# Onsager's bound, improved by the squares of the random-phase approximation: 2 electrons in 5 orbitals of V(NH₂)N⁺

V(NH₂)N⁺, linear at the metal. It lies in the yz plane. Bond lengths in Å: V–N5 1.56. We keep 2 electrons in 5 localized RHF/def2-SVP orbitals, and freeze the other 36. Filled in the mean field: 1 = πy(V–N5). Empty: 2 = dxy(V), 3 = dx²−y²(V), 4 = s(V), 5 = πy*(V–N5).

H = Σ h_pq E_pq + ½ Σ (pq|rs) (E_pq E_rs − δ_qr E_ps), where E_pq = a†_p↑ a_q↑ + a†_p↓ a_q↓. It is defined by these rounded integrals, in units of 10 millihartree, with h_pq = h_qp and (pq|rs) = (qp|rs) = (rs|pq). Any others are zero.
h11 = −130, h22 = −126, h33 = −126, h44 = −74, h55 = −94, h15 = −8, h34 = −7
(11|11) = 55, (11|22) = 54, (11|33) = 54, (11|44) = 30, (11|55) = 49, (22|22) = 68, (22|33) = 65, (22|44) = 32, (22|55) = 41, (33|33) = 67, (33|44) = 31, (33|55) = 41, (44|44) = 25, (44|55) = 27, (55|55) = 59
(12|12) = 2, (13|13) = 2, (14|14) = 1, (15|15) = 16, (23|23) = 1, (24|24) = 1, (25|25) = 1, (34|34) = 2, (35|35) = 1
(11|15) = 8, (11|34) = 3, (22|15) = 16, (22|34) = 5, (33|15) = 16, (33|34) = 5, (44|15) = 3, (44|34) = 1, (55|15) = −7, (55|34) = 2
(12|25) = 1, (13|35) = 1, (15|34) = 2

Proved bounds are rounded outwards, the gaps between them come from the printed numbers, and a number after “at most” is rounded up. Means, estimates and other approximate numbers below are rounded one at a time, so a list of them can miss its exact total in the last digit, and one that shows as zero may just be small. The bounds and gains that are used to compare choices come from unrounded coefficients, so a proof with rounded ones can differ from them. Choices that are combined are tuned again together, so their gains do not simply add.

The aim is to bound the lowest energy E of 2 electrons from below, by writing H as nonnegative operators plus a one-electron operator. Write E12 for E_pq with p = 1 and q = 2, n1 = E11, T12 = E12 + E21 and |A|² = A†A.

## The repulsion as a sum of squares

Measure the densities from their mean-field values: δn1 = n1 − 2, δn2 = n2, δn3 = n3, δn4 = n4 and δn5 = n5. Let X_pq be δn_p for p = q and T_pq for p < q, and W = ½ Σ (pq|rs) X_pq X_rs, summed over p ≤ q and r ≤ s. Then H − W = Σ h_pq E_pq + J − S. Here J is the mean field's Hartree potential less its Hartree energy, and S = ½ Σ (pr|rq) E_pq is the self-interaction:
J = −110 + 110 n1 + 108 n2 + 108 n3 + 60 n4 + 98 n5 + 16 T15 + 6 T34
S = 38 n1 + 36.5 n2 + 36.5 n3 + 14.5 n4 + 38.5 n5 + 1.5 T15 + 3 T34

Completing the square in each X in turn (a Cholesky factorization) writes W as a sum of squares of Hermitian operators, whose weights are all positive: δn1 28, δn2 7.5, δn3 2.2, δn4 4.1, δn5 5.6, T12 1.0, T13 1.0, T14 0.50, T15 0.65, T23 0.50, T24 0.50, T25 0.25, T34 0.60, T35 0.25. Dropping W, as Onsager did, leaves
H ≥ −110 − 58 n1 − 54.5 n2 − 54.5 n3 − 28.5 n4 − 34.5 n5 + 6.5 T15 − 4 T34
A one-electron operator is least when the lowest eigenvectors of its matrix are filled with two electrons each. Its eigenvalues, rounded down, are −59.68, −55.11, −54.5, −32.83 and −27.9, so E ≥ −110 − 2·59.68 = −229.36. Here and below, weights and slacks are shown rounded, but the weights' signs and the bounds on the eigenvalues were checked in exact arithmetic.

## A trial state

H is small enough to diagonalize numerically, so we use the ground state and its energy to choose a short trial state, allowing up to seven configurations and 26 determinants in all. For an upper bound, mix these configurations, where |↑000↓⟩ means a†_1↑ a†_5↓ acting on the vacuum, and so on:
φ1 = |20000⟩
φ2 = |00002⟩
φ3 = |↑000↓⟩ − |↓000↑⟩
φ4 = |00200⟩
φ5 = |02000⟩
The determinant |20000⟩ has the energy −2·130 + 55 = −205. By the Slater–Condon rules, the lower triangle of ⟨φi|H + 205|φj⟩ is
φ1: 0
φ2: 16, 76
φ3: 0, −30, 92
φ4: 2, 1, 2, 20
φ5: 2, 1, 2, 1, 21
Take ψ = 50 φ1 − 11 φ2 − 3 φ3 − 3 φ4 − 3 φ5. Then ⟨ψ|H + 205|ψ⟩ = −10165 and ⟨ψ|ψ⟩ = 2657, so E ≤ −205 − 10165/2657 ≤ −208.82.

## Where the slack is

Dropping W treats every X as if it could stay at zero. But in |20000⟩ a transition density T_ia, from an orbital i to an emptier orbital a, has ⟨T_ia²⟩ = n_i − n_a, so the loss should be near ½ Σ (n_i − n_a)(ia|ia) = 2 + 2 + 1 + 16 = 21. The bounds are in fact about 20.54 apart, of which ⟨W⟩ in ψ is 15.97, and 4.56 is the one-electron operator's mean in ψ above its minimum. Rounding accounts for the remaining 0.01.

## Squares that nearly vanish on the ground state

The de-excitation E_ia gives zero on the mean-field state, so a square built around it wastes little. With a little T_ia added, w E_ia + c T_ia = (w + c) E_ia + c E_ai has the form of an annihilation operator of the random-phase approximation. For any C = Σ c_pq X_pq and w > 0,
|w E_ia + C|²/w = w E_ai E_ia + ½ (T_ia C + C T_ia) + C²/w + ½ [E_ai − E_ia, C].
The two middle terms come out of W. The commutator is a one-electron operator, by [E_pq, E_rs] = δ_qr E_ps − δ_ps E_rq. The first term has to be paid for by the gap between the two orbitals' levels, which are the coefficients of n_i and n_a in the bound on H above. The operator E_ai E_ia is at most 2, and vanishes if a is empty or i is full, so for any split w = u + v with u, v ≥ 0,
2u (2 − n_i) + 2v n_a − w E_ai E_ia ≥ 0.
Subtracting this from H raises level i by 2u and lowers level a by 2v. For an estimate take C = c T_ia alone. It uses up the term ½ K T_ia² of W, where K = (ia|ia), when c + c²/w = K/2, and its commutator c (n_a − n_i) then gains c for each electron that i has more than a. The levels meet when 2w + 2c reaches their gap Δ, which gives c = KΔ/(2K + 2Δ).

| excitation i → a | K | Δ | c | w | estimated gain |
| --- | --- | --- | --- | --- | --- |
| 1 → 2 | 2 | 3.5 | 0.64 | 1.1 | 1.3 |
| 1 → 3 | 2 | 3.5 | 0.64 | 1.1 | 1.3 |
| 1 → 4 | 1 | 29.5 | 0.5 | 14.3 | 1.0 |
| 1 → 5 | 16 | 23.5 | 4.76 | 7.0 | 9.5 |

Excitations that share an orbital have to share its distance from the Fermi level, so begin with the best set that share none, leaving out any that gains under a tenth as much as the largest. That is 1 → 5 alone, for an estimated gain of 9.5. Once T_ia² is used up, W can stay positive only if its other terms with T_ia go too. So each further X_pq enters C with about (ia|pq)/(1 + 2c/w), less whatever any other squares already take of that coupling. Since all the levels have to fit around one Fermi level, we take w and its split into u and v from a numerical optimization of every coefficient, and then tune them to suit this rule for C.

For 1 → 5 take u = 0.1 and v = 4.4:
0.4 − 0.2 n1 + 8.8 n5 − 4.5 E51E15 ≥ 0
|4.5 E15 + C15|²/4.5 ≥ 0, with C15 = 4.15 T15 + 2.8 δn1 + 5.6 δn2 + 5.6 δn3 + 1.1 δn4 − 2.5 δn5 + 0.7 T34
½ [E51 − E15, C15] = −4.15 n1 + 4.15 n5 + 2.65 T15

Subtract all these nonnegative operators from H. An exact Cholesky factorization confirms that what remains of W is still a sum of squares. Its terms in the T_ia² are roughly
1.0 T12² + 1.0 T13² + 0.50 T14² + 0.023 T15²
Dropping it leaves
H ≥ −110.4 − 53.65 n1 − 54.5 n2 − 54.5 n3 − 28.5 n4 − 47.45 n5 + 3.85 T15 − 4 T34
Its eigenvalues, rounded down, are −55.5, −55.11, −54.5, −45.61 and −27.9, so E ≥ −110.4 − 2·55.5 = −221.4.

The lower bound is at most 12.58 below the upper bound. Evaluating each nonnegative part in ψ shows where that slack lies.

| part | slack |
| --- | --- |
| the bound on E51E15 | 0.41 |
| the square for 1 → 5 | 3.73 |
| what remains of W | 4.82 |
| the one-electron part | 3.62 |

## What to add next

- A square for another excitation takes its exchange integral out of W, but competes for the same gaps.
- The bound on E_ai E_ia is loose when both electrons have moved from i to a. Squares of pair operators can put that slack to use. A plain square leaves a loss of K − 2c = K²/(K + Δ), which is roughly twice the pair's true correlation energy, so they should win back about half of that.
- Any sum q of the δn is an integer, so q(q + 1) ≥ 0 and q(q − 1) ≥ 0. Subtracting a multiple of the first spends some of W to lower those orbitals' levels, and of the second to raise them, which can leave more room for u and v.
- A leftover term in T_ia lets the one-electron part mix i and a without paying any repulsion. Centring the squares on another density adds that density's potential, which can cancel the term.

With every coefficient optimized numerically, the inequalities used so far would give about −221.18. The table has a selection of candidates. The last column is how much each candidate would add to that, optimized in the same way (computed, not proved).

| candidate | evidence | gain |
| --- | --- | --- |
| a square for 1 → 2 | what remains of W's T12² term is 1.7 in ψ, and level 2 is now 0.9 below level 1 | 0.47 |
| a square for 1 → 3 | what remains of W's T13² term is 1.7 in ψ, and level 3 is now 0.9 below level 1 | 0.29 |
| a square for 1 → 4 | what remains of W's T14² term is 0.9 in ψ, and level 4 is now 25.2 above level 1 | 0.69 |
| pair squares for 1 → 5 | ½ K²/(K + Δ) ≈ 3.24 | 0.98 |
| a downward shift of levels 1 and 5 | now at −53.7 and −47.5 | 0.00 |
| an upward shift of level 2 | now at −54.5 | 0.00 |
| new centres | T15 has the coefficient 3.9, and level 5 is now 6.2 above level 1 | 4.34 |

Go through the best candidates in order of gain, keeping each that still adds enough to those already kept, up to three now and two more in a second and last round. What counts as enough is set afresh in each round, from its best gain and the distance to the upper bound. Take new centres and pair squares for 1 → 5, for a bound of about −215.43.

After that the others would add: a square for 1 → 2, 0.41; a square for 1 → 3, 0.21; a square for 1 → 4, 0.59; a downward shift of levels 1 and 5, 0.71; an upward shift of level 2, 0.00.

Take a downward shift of levels 1 and 5 as well, for a bound of about −214.72.

## The improved proof

Start again from Onsager's form of H, with new weights and with operators D in place of the C. The weights are found as before, and the D follow the same rule as the C. With that rule and the rounding, the proof can fall short of the optimized bound.

With the pair operator P_p = a_p↓ a_p↑, the bound on E_ai E_ia still holds after subtracting 2u |P_i†|² + 2v |P_a|². Put in their place 2u |P_i† + t P_a†|² + 2v |P_a + t P_i|², which nearly vanish if −t is near the amplitude for moving the pair from i to a. Since 2 (P_a†P_i + P_i†P_a) = T_ia² − 2 E_ai E_ia + n_a − n_i, 2|P_i|² ≤ n_i and 2|P_a†|² ≤ 2 − n_a, that gives
2u (2 − n_i) + 2v n_a + ½ s (T_ia² + n_a − n_i) + u t² (2 − n_a) + v t² n_i − w E_ai E_ia ≥ 0,
where s = 2 (u + v) t and w = u + v + s. We round u t² and v t² up.

For 1 → 5 take u = 0, v = 6.9 and s = 4.3, so that t ≈ 0.31:
−1.48 n1 + 15.95 n5 + 2.15 T15² − 11.2 E51E15 ≥ 0
|11.2 E15 + D15|²/11.2 ≥ 0, with D15 = 4.23 T15 + 4.6 δn1 + 9.1 δn2 + 9.1 δn3 + 1.7 δn4 − 4 δn5 + 1.1 T34
½ [E51 − E15, D15] = −4.23 n1 + 4.23 n5 + 4.3 T15

To shift the levels take
3.8(δn1 + δn5)(δn1 + δn5 + 1) ≥ 0

To recentre, replace each X by X − x in the D and in what remains of W, and each E_ia in its square by E_ia − x_ia/2. These squares stay nonnegative, and the commutators don't change. The x are tuned numerically along with the weights, and x_ia tends to have the opposite sign to the leftover coefficient of T_ia:
−0.14 for δn1, 0.16 for δn5
The old squares minus the new ones is linear in the X, and joins the one-electron part. It is Σ (pq|rs) x_pq (X_rs − ½ x_rs) + ½ Σ (w − 2s) x_ia (T_ia − ½ x_ia), less 2λ q(x)(q − ½ q(x)) for each shift λ q(q ± 1), where q(x) is q at X = x. That comes to
−0.17108 − 0.012 n1 − n2 − n3 + 0.12 n4 + 2.428 n5 − 2.24 T15 − 0.1 T34

Subtract all these nonnegative operators from H. An exact Cholesky factorization confirms that what remains of W is still a sum of squares. Its terms in the T_ia² are roughly
1.0 T12² + 1.0 T13² + 0.50 T14² + 0.022 T15²
Dropping it leaves
H ≥ −102.57108 − 56.102 n1 − 55.5 n2 − 55.5 n3 − 28.38 n4 − 56.052 n5 − 0.04 T15 − 4.1 T34
Its eigenvalues, rounded down, are −56.13, −56.11, −56.03, −55.5 and −27.78, so E ≥ −102.57108 − 2·56.13 = −214.83108.

The lower bound is at most 6.02 below the upper bound. Evaluating each nonnegative part in ψ shows where that slack lies.

| part | slack |
| --- | --- |
| the bound on E51E15 | 0.11 |
| the square for 1 → 5 | 1.12 |
| 3.8(δn1 + δn5)(δn1 + δn5 + 1) | 0.05 |
| what remains of W | 4.65 |
| the one-electron part | 0.08 |
| rounding of the total and of the rows above | 0.01 |

## Result

So, rounding outwards, −214.84 ≤ E ≤ −208.82 is proved for this Hamiltonian. The window is 6.02 wide (about 60 millihartree), against the 3.82 by which the upper bound lies below the mean-field determinant. Diagonalizing in floating point gives E ≈ −208.84, which isn't part of the proof.

# The same method for 2 electrons in 5 orbitals of V(NH₂)N⁺ with its V–N2 bond stretched to 2.40 Å

V(NH₂)N⁺, linear at the metal, with its V–N2 bond stretched from 1.84 to 2.40 Å. It lies in the yz plane. Bond lengths in Å: V–N5 1.56. We keep 2 electrons in 5 localized RHF/def2-SVP orbitals, and freeze the other 36. Filled in the mean field: 1 = πy(V–N5). Empty: 2 = dxy(V), 3 = dx²−y²(V), 4 = s(V), 5 = πy*(V–N5).

H = Σ h_pq E_pq + ½ Σ (pq|rs) (E_pq E_rs − δ_qr E_ps), where E_pq = a†_p↑ a_q↑ + a†_p↓ a_q↓. It is defined by these rounded integrals, in units of 10 millihartree, with h_pq = h_qp and (pq|rs) = (qp|rs) = (rs|pq). Any others are zero.
h11 = −132, h22 = −127, h33 = −127, h44 = −75, h55 = −100, h15 = −6, h34 = −2
(11|11) = 54, (11|22) = 53, (11|33) = 53, (11|44) = 29, (11|55) = 50, (22|22) = 68, (22|33) = 65, (22|44) = 31, (22|55) = 43, (33|33) = 68, (33|44) = 31, (33|55) = 43, (44|44) = 24, (44|55) = 27, (55|55) = 58
(12|12) = 2, (13|13) = 2, (14|14) = 1, (15|15) = 17, (23|23) = 1, (24|24) = 1, (25|25) = 1, (34|34) = 1, (35|35) = 1
(11|15) = 6, (11|34) = 1, (22|15) = 16, (22|34) = 2, (33|15) = 17, (33|34) = 2, (44|15) = 3, (44|34) = 1, (55|15) = −6, (55|34) = 1
(12|25) = 1, (13|35) = 1, (15|34) = 1

The aim is to bound the lowest energy E of 2 electrons from below, by writing H as nonnegative operators plus a one-electron operator.

## The repulsion as a sum of squares

Measure the densities from their mean-field values: δn1 = n1 − 2, δn2 = n2, δn3 = n3, δn4 = n4 and δn5 = n5. Then H − W = Σ h_pq E_pq + J − S.
J = −108 + 108 n1 + 106 n2 + 106 n3 + 58 n4 + 100 n5 + 12 T15 + 2 T34
S = 38 n1 + 36.5 n2 + 36.5 n3 + 13.5 n4 + 38.5 n5 + T15 + 1.5 T34

Completing the square in each X in turn (a Cholesky factorization) writes W as a sum of squares of Hermitian operators, whose weights are all positive: δn1 27, δn2 8.0, δn3 2.7, δn4 4.0, δn5 4.5, T12 1.0, T13 1.0, T14 0.50, T15 1.4, T23 0.50, T24 0.50, T25 0.25, T34 0.38, T35 0.25. Dropping W, as Onsager did, leaves
H ≥ −108 − 62 n1 − 57.5 n2 − 57.5 n3 − 30.5 n4 − 38.5 n5 + 5 T15 − 1.5 T34
Its eigenvalues, rounded down, are −63.02, −57.59, −57.5, −37.49 and −30.42, so E ≥ −108 − 2·63.02 = −234.04.

## A trial state

H is small enough to diagonalize numerically, so we use the ground state and its energy to choose a short trial state, allowing up to seven configurations and 26 determinants in all. For an upper bound, mix these configurations, where |↑000↓⟩ means a†_1↑ a†_5↓ acting on the vacuum, and so on:
φ1 = |20000⟩
φ2 = |00002⟩
φ3 = |↑000↓⟩ − |↓000↑⟩
φ4 = |02000⟩ + |00200⟩
The determinant |20000⟩ has the energy −2·132 + 54 = −210. By the Slater–Condon rules, the lower triangle of ⟨φi|H + 210|φj⟩ is
φ1: 0
φ2: 17, 68
φ3: 0, −24, 90
φ4: 4, 2, 4, 50
Take ψ = 20 φ1 − 5 φ2 − φ3 − φ4. Then ⟨ψ|H + 210|ψ⟩ = −1932 and ⟨ψ|ψ⟩ = 429, so E ≤ −210 − 1932/429 ≤ −214.50.

## Where the slack is

Dropping W treats every X as if it could stay at zero. But in |20000⟩ a transition density T_ia, from an orbital i to an emptier orbital a, has ⟨T_ia²⟩ = n_i − n_a, so the loss should be near ½ Σ (n_i − n_a)(ia|ia) = 2 + 2 + 1 + 17 = 22. The bounds are in fact about 19.54 apart, of which ⟨W⟩ in ψ is 15.31, and 4.23 is the one-electron operator's mean in ψ above its minimum.

## Squares that nearly vanish on the ground state

| excitation i → a | K | Δ | c | w | estimated gain |
| --- | --- | --- | --- | --- | --- |
| 1 → 2 | 2 | 4.5 | 0.7 | 1.6 | 1.4 |
| 1 → 3 | 2 | 4.5 | 0.7 | 1.6 | 1.4 |
| 1 → 4 | 1 | 31.5 | 0.5 | 15.3 | 1.0 |
| 1 → 5 | 17 | 23.5 | 4.93 | 6.8 | 9.9 |

Excitations that share an orbital have to share its distance from the Fermi level, so begin with the best set that share none, leaving out any that gains under a tenth as much as the largest. That is 1 → 5 alone, for an estimated gain of 9.9. Once T_ia² is used up, W can stay positive only if its other terms with T_ia go too. So each further X_pq enters C with about (ia|pq)/(1 + 2c/w), less whatever any other squares already take of that coupling.

For 1 → 5 take u = 0.2 and v = 4.6:
0.8 − 0.4 n1 + 9.2 n5 − 4.8 E51E15 ≥ 0
|4.8 E15 + C15|²/4.8 ≥ 0, with C15 = 4.41 T15 + 2.1 δn1 + 5.6 δn2 + 6 δn3 + 1.1 δn4 − 2.1 δn5 + 0.4 T34
½ [E51 − E15, C15] = −4.41 n1 + 4.41 n5 + 2.1 T15

Subtract all these nonnegative operators from H. An exact Cholesky factorization confirms that what remains of W is still a sum of squares. Its terms in the T_ia² are roughly
1.0 T12² + 1.0 T13² + 0.50 T14² + 0.038 T15²
Dropping it leaves
H ≥ −108.8 − 57.19 n1 − 57.5 n2 − 57.5 n3 − 30.5 n4 − 52.11 n5 + 2.9 T15 − 1.5 T34
Its eigenvalues, rounded down, are −58.51, −57.59, −57.5, −50.8 and −30.42, so E ≥ −108.8 − 2·58.51 = −225.82.

The lower bound is at most 11.32 below the upper bound.

| part | slack |
| --- | --- |
| the bound on E51E15 | 0.56 |
| the square for 1 → 5 | 2.84 |
| what remains of W | 5.07 |
| the one-electron part | 2.85 |

## What to add next

With every coefficient optimized numerically, the inequalities used so far would give about −225.52. The table has a selection of candidates. The last column is how much each candidate would add to that, optimized in the same way (computed, not proved).

| candidate | evidence | gain |
| --- | --- | --- |
| a square for 1 → 2 | what remains of W's T12² term is 1.7 in ψ, and level 2 is now 0.3 below level 1 | 0.53 |
| a square for 1 → 3 | what remains of W's T13² term is 1.7 in ψ, and level 3 is now 0.3 below level 1 | 0.51 |
| a square for 1 → 4 | what remains of W's T14² term is 0.9 in ψ, and level 4 is now 26.7 above level 1 | 0.80 |
| pair squares for 1 → 5 | ½ K²/(K + Δ) ≈ 3.57 | 2.35 |
| a downward shift of levels 1 and 5 | now at −57.2 and −52.1 | 0.00 |
| an upward shift of level 2 | now at −57.5 | 0.00 |
| new centres | T15 has the coefficient 2.9, and level 5 is now 5.1 above level 1 | 3.36 |

Take new centres, pair squares for 1 → 5 and a square for 1 → 4, for a bound of about −219.93.

After that the others would add: a square for 1 → 2, 0.36; a square for 1 → 3, 0.27; a downward shift of levels 1 and 5, 0.50; an upward shift of level 2, 0.03. None of these is much more than a tenth of the distance to the upper bound, so stop there.

## The improved proof

Start again from Onsager's form of H, with new weights and with operators D in place of the C.

For 1 → 5 take u = 0, v = 6.4 and s = 4, so that t ≈ 0.31:
−1.37 n1 + 14.8 n5 + 2 T15² − 10.4 E51E15 ≥ 0
|10.4 E15 + D15|²/10.4 ≥ 0, with D15 = 4.52 T15 + 3.2 δn1 + 8.6 δn2 + 9.1 δn3 + 1.6 δn4 − 3.2 δn5 + 0.5 T34
½ [E51 − E15, D15] = −4.52 n1 + 4.52 n5 + 3.2 T15

For 1 → 4 take u = 0 and v = 7.4:
14.8 n4 − 7.4 E41E14 ≥ 0
|7.4 E14 + D14|²/7.4 ≥ 0, with D14 = 0.47 T14
½ [E41 − E14, D14] = −0.47 n1 + 0.47 n4

To recentre, replace each X by X − x in the D and in what remains of W, and each E_ia in its square by E_ia − x_ia/2. The x are tuned numerically along with the weights, and x_ia tends to have the opposite sign to the leftover coefficient of T_ia:
−0.5 for δn1, 0.12 for δn2, 0.22 for δn3, 0.16 for δn5, −0.2 for T15, 0.14 for T34
The old squares minus the new ones is linear in the X, and joins the one-electron part. It is Σ (pq|rs) x_pq (X_rs − ½ x_rs) + ½ Σ (w − 2s) x_ia (T_ia − ½ x_ia). That comes to
3.3538 − 2.04 n1 − 0.08 n2 + 0.02 n3 − 0.1 n4 + 0.24 n5 − 1.8 T15 + 0.28 T34

Subtract all these nonnegative operators from H. An exact Cholesky factorization confirms that what remains of W is still a sum of squares. Its terms in the T_ia² are roughly
1.0 T12² + 1.0 T13² + 0.00015 T14² + 0.016 T15²
Dropping it leaves
H ≥ −104.6462 − 57.68 n1 − 57.58 n2 − 57.48 n3 − 45.87 n4 − 57.58 n5 − 1.22 T34
Its eigenvalues, rounded down, are −57.68, −57.61, −57.58, −57.58 and −45.75, so E ≥ −104.6462 − 2·57.68 = −220.0062.

The lower bound is at most 5.51 below the upper bound.

| part | slack |
| --- | --- |
| the bound on E51E15 | 0.06 |
| the square for 1 → 5 | 0.86 |
| the bound on E41E14 | 0.00 |
| the square for 1 → 4 | 0.06 |
| what remains of W | 4.51 |
| the one-electron part | 0.01 |
| rounding of the total and of the rows above | 0.01 |

## Result

So, rounding outwards, −220.01 ≤ E ≤ −214.50 is proved for this Hamiltonian. The window is 5.51 wide (about 55 millihartree), against the 4.5 by which the upper bound lies below the mean-field determinant. Diagonalizing in floating point gives E ≈ −214.52, which isn't part of the proof.

# The same method for 2 electrons in 5 orbitals of V(NH₂)N⁺ with its V–N2 bond stretched to 3.25 Å

V(NH₂)N⁺, linear at the metal, with its V–N2 bond stretched from 1.84 to 3.25 Å. It lies in the yz plane. Bond lengths in Å: V–N5 1.56. We keep 2 electrons in 5 localized RHF/def2-SVP orbitals, and freeze the other 36. Filled in the mean field: 1 = πy(V–N5). Empty: 2 = dxy(V), 3 = sd(V), 4 = s(V), 5 = πy*(V–N5).

H = Σ h_pq E_pq + ½ Σ (pq|rs) (E_pq E_rs − δ_qr E_ps), where E_pq = a†_p↑ a_q↑ + a†_p↓ a_q↓. It is defined by these rounded integrals, in units of 10 millihartree, with h_pq = h_qp and (pq|rs) = (qp|rs) = (rs|pq). Any others are zero.
h11 = −121, h22 = −105, h33 = −98, h44 = −77, h55 = −96, h15 = 3, h34 = 14
(11|11) = 51, (11|22) = 44, (11|33) = 41, (11|44) = 30, (11|55) = 51, (22|22) = 68, (22|33) = 59, (22|44) = 37, (22|55) = 50, (33|33) = 55, (33|44) = 35, (33|55) = 46, (44|44) = 28, (44|55) = 32, (55|55) = 55
(12|12) = 1, (13|13) = 1, (14|14) = 1, (15|15) = 18, (23|23) = 1, (24|24) = 1, (25|25) = 2, (34|34) = 5, (35|35) = 2, (45|45) = 1
(11|15) = −3, (11|34) = −7, (22|15) = 16, (22|34) = −14, (33|15) = 14, (33|34) = −12, (44|15) = 6, (44|34) = −6, (55|15) = 2, (55|34) = −9
(12|25) = 1, (13|35) = 1, (15|34) = −5

The aim is to bound the lowest energy E of 2 electrons from below, by writing H as nonnegative operators plus a one-electron operator.

## The repulsion as a sum of squares

Measure the densities from their mean-field values: δn1 = n1 − 2, δn2 = n2, δn3 = n3, δn4 = n4 and δn5 = n5. Then H − W = Σ h_pq E_pq + J − S.
J = −102 + 102 n1 + 88 n2 + 82 n3 + 60 n4 + 102 n5 − 6 T15 − 14 T34
S = 36 n1 + 36.5 n2 + 32 n3 + 18 n4 + 39 n5 + 0.5 T15 − 9 T34

Completing the square in each X in turn (a Cholesky factorization) writes W as a sum of squares of Hermitian operators, whose weights are all positive: δn1 26, δn2 15, δn3 1.7, δn4 2.5, δn5 1.4, T12 0.50, T13 0.50, T14 0.50, T15 2.5, T23 0.50, T24 0.50, T25 0.50, T34 0.81, T35 0.50, T45 0.50. Dropping W, as Onsager did, leaves
H ≥ −102 − 55 n1 − 53.5 n2 − 48 n3 − 35 n4 − 33 n5 − 3.5 T15 + 9 T34
Its eigenvalues, rounded down, are −55.55, −53.5, −52.61, −32.46 and −30.4, so E ≥ −102 − 2·55.55 = −213.1.

## A trial state

H is small enough to diagonalize numerically, so we use the ground state and its energy to choose a short trial state, allowing up to seven configurations and 26 determinants in all. For an upper bound, mix these configurations, where |↑000↓⟩ means a†_1↑ a†_5↓ acting on the vacuum, and so on:
φ1 = |20000⟩
φ2 = |00002⟩
φ3 = |↑000↓⟩ − |↓000↑⟩
The determinant |20000⟩ has the energy −2·121 + 51 = −191. By the Slater–Condon rules, the lower triangle of ⟨φi|H + 191|φj⟩ is
φ1: 0
φ2: 18, 54
φ3: 0, 10, 86
Take ψ = 50 φ1 − 15 φ2 + 2 φ3. Then ⟨ψ|H + 191|ψ⟩ = −15106 and ⟨ψ|ψ⟩ = 2733, so E ≤ −191 − 15106/2733 ≤ −196.52.

## Where the slack is

Dropping W treats every X as if it could stay at zero. But in |20000⟩ a transition density T_ia, from an orbital i to an emptier orbital a, has ⟨T_ia²⟩ = n_i − n_a, so the loss should be near ½ Σ (n_i − n_a)(ia|ia) = 1 + 1 + 1 + 18 = 21. The bounds are in fact about 16.58 apart, of which ⟨W⟩ in ψ is 12.14, and 4.43 is the one-electron operator's mean in ψ above its minimum. Rounding accounts for the remaining 0.01.

## Squares that nearly vanish on the ground state

| excitation i → a | K | Δ | c | w | estimated gain |
| --- | --- | --- | --- | --- | --- |
| 1 → 2 | 1 | 1.5 | 0.3 | 0.5 | 0.6 |
| 1 → 3 | 1 | 7 | 0.44 | 3.1 | 0.9 |
| 1 → 4 | 1 | 20 | 0.5 | 9.5 | 1.0 |
| 1 → 5 | 18 | 22 | 4.95 | 6.1 | 9.9 |

Excitations that share an orbital have to share its distance from the Fermi level, so begin with the best set that share none, leaving out any that gains under a tenth as much as the largest. That is 1 → 5 alone, for an estimated gain of 9.9. Once T_ia² is used up, W can stay positive only if its other terms with T_ia go too. So each further X_pq enters C with about (ia|pq)/(1 + 2c/w), less whatever any other squares already take of that coupling.

For 1 → 5 take u = 0 and v = 4.7:
9.4 n5 − 4.7 E51E15 ≥ 0
|4.7 E15 + C15|²/4.7 ≥ 0, with C15 = 4.56 T15 − δn1 + 5.4 δn2 + 4.8 δn3 + 2 δn4 + 0.7 δn5 − 1.7 T34
½ [E51 − E15, C15] = −4.56 n1 + 4.56 n5 − 0.85 T15

Subtract all these nonnegative operators from H. An exact Cholesky factorization confirms that what remains of W is still a sum of squares. Its terms in the T_ia² are roughly
0.50 T12² + 0.50 T13² + 0.50 T14² + 0.016 T15²
Dropping it leaves
H ≥ −102 − 50.44 n1 − 53.5 n2 − 48 n3 − 35 n4 − 46.96 n5 − 2.65 T15 + 9 T34
Its eigenvalues, rounded down, are −53.5, −52.61, −51.88, −45.53 and −30.4, so E ≥ −102 − 2·53.5 = −209.

The lower bound is at most 12.48 below the upper bound.

| part | slack |
| --- | --- |
| the bound on E51E15 | 0.77 |
| the square for 1 → 5 | 1.52 |
| what remains of W | 3.74 |
| the one-electron part | 6.43 |
| rounding of the total and of the rows above | 0.02 |

## What to add next

With every coefficient optimized numerically, the inequalities used so far would give about −209.00. The table has a selection of candidates. The last column is how much each candidate would add to that, optimized in the same way (computed, not proved).

| candidate | evidence | gain |
| --- | --- | --- |
| a square for 1 → 2 | what remains of W's T12² term is 0.9 in ψ, and level 2 is now 3.1 below level 1 | 0.17 |
| a square for 1 → 3 | what remains of W's T13² term is 0.9 in ψ, and level 3 is now 2.4 above level 1 | 0.00 |
| a square for 1 → 4 | what remains of W's T14² term is 0.9 in ψ, and level 4 is now 15.4 above level 1 | 0.00 |
| pair squares for 1 → 5 | ½ K²/(K + Δ) ≈ 4.05 | 0.00 |
| a downward shift of levels 1 and 5 | now at −50.4 and −47.0 | 3.54 |
| an upward shift of level 2 | now at −53.5 | 1.80 |
| new centres | T15 has the coefficient −2.7, and level 5 is now 3.5 above level 1 | 6.88 |

Take new centres, for a bound of about −202.12. We also tried a downward shift of levels 1 and 5 and an upward shift of level 2, each on top of that, but the gains were only 0.04 and 0.04.

After that the others would add: a square for 1 → 2, 0.35; a square for 1 → 3, 0.51; a square for 1 → 4, 0.69; pair squares for 1 → 5, 1.60; a downward shift of levels 1 and 5, 0.04; an upward shift of level 2, 0.04.

Take pair squares for 1 → 5 and a square for 1 → 4 as well, for a bound of about −199.90.

## The improved proof

Start again from Onsager's form of H, with new weights and with operators D in place of the C.

For 1 → 5 take u = 0, v = 5.3 and s = 3.4, so that t ≈ 0.32:
−1.15 n1 + 12.3 n5 + 1.7 T15² − 8.7 E51E15 ≥ 0
|8.7 E15 + D15|²/8.7 ≥ 0, with D15 = 4.72 T15 − 1.4 δn1 + 7.7 δn2 + 6.7 δn3 + 2.9 δn4 + δn5 − 2.4 T34
½ [E51 − E15, D15] = −4.72 n1 + 4.72 n5 − 1.2 T15

For 1 → 4 take u = 0 and v = 1.5:
3 n4 − 1.5 E41E14 ≥ 0
|1.5 E14 + D14|²/1.5 ≥ 0, with D14 = 0.39 T14
½ [E41 − E14, D14] = −0.39 n1 + 0.39 n4

To recentre, replace each X by X − x in the D and in what remains of W, and each E_ia in its square by E_ia − x_ia/2. The x are tuned numerically along with the weights, and x_ia tends to have the opposite sign to the leftover coefficient of T_ia:
−0.38 for δn1, 0.1 for δn2, 0.1 for δn3, 0.04 for δn4, 0.18 for δn5, −0.16 for T15, −0.12 for T34
The old squares minus the new ones is linear in the X, and joins the one-electron part. It is Σ (pq|rs) x_pq (X_rs − ½ x_rs) + ½ Σ (w − 2s) x_ia (T_ia − ½ x_ia). That comes to
−2.15276 + 0.82 n1 + 5.58 n2 + 4.7 n3 + 2.44 n4 + 2.16 n5 + 2.308 T15 − 1.6 T34

Subtract all these nonnegative operators from H. An exact Cholesky factorization confirms that what remains of W is still a sum of squares. Its terms in the T_ia² are roughly
0.50 T12² + 0.50 T13² + 0.0086 T14² + 0.019 T15²
Dropping it leaves
H ≥ −104.15276 − 47.92 n1 − 47.92 n2 − 43.3 n3 − 35.95 n4 − 47.86 n5 + 0.008 T15 + 7.4 T34
Its eigenvalues, rounded down, are −47.93, −47.92, −47.89, −47.86 and −31.37, so E ≥ −104.15276 − 2·47.93 = −200.01276.

The lower bound is at most 3.50 below the upper bound.

| part | slack |
| --- | --- |
| the bound on E51E15 | 0.01 |
| the square for 1 → 5 | 0.17 |
| the bound on E41E14 | 0.00 |
| the square for 1 → 4 | 0.19 |
| what remains of W | 3.08 |
| the one-electron part | 0.03 |
| rounding of the total and of the rows above | 0.02 |

## Result

So, rounding outwards, −200.02 ≤ E ≤ −196.52 is proved for this Hamiltonian. The window is 3.50 wide (about 35 millihartree), against the 5.52 by which the upper bound lies below the mean-field determinant. Diagonalizing in floating point gives E ≈ −196.55, which isn't part of the proof.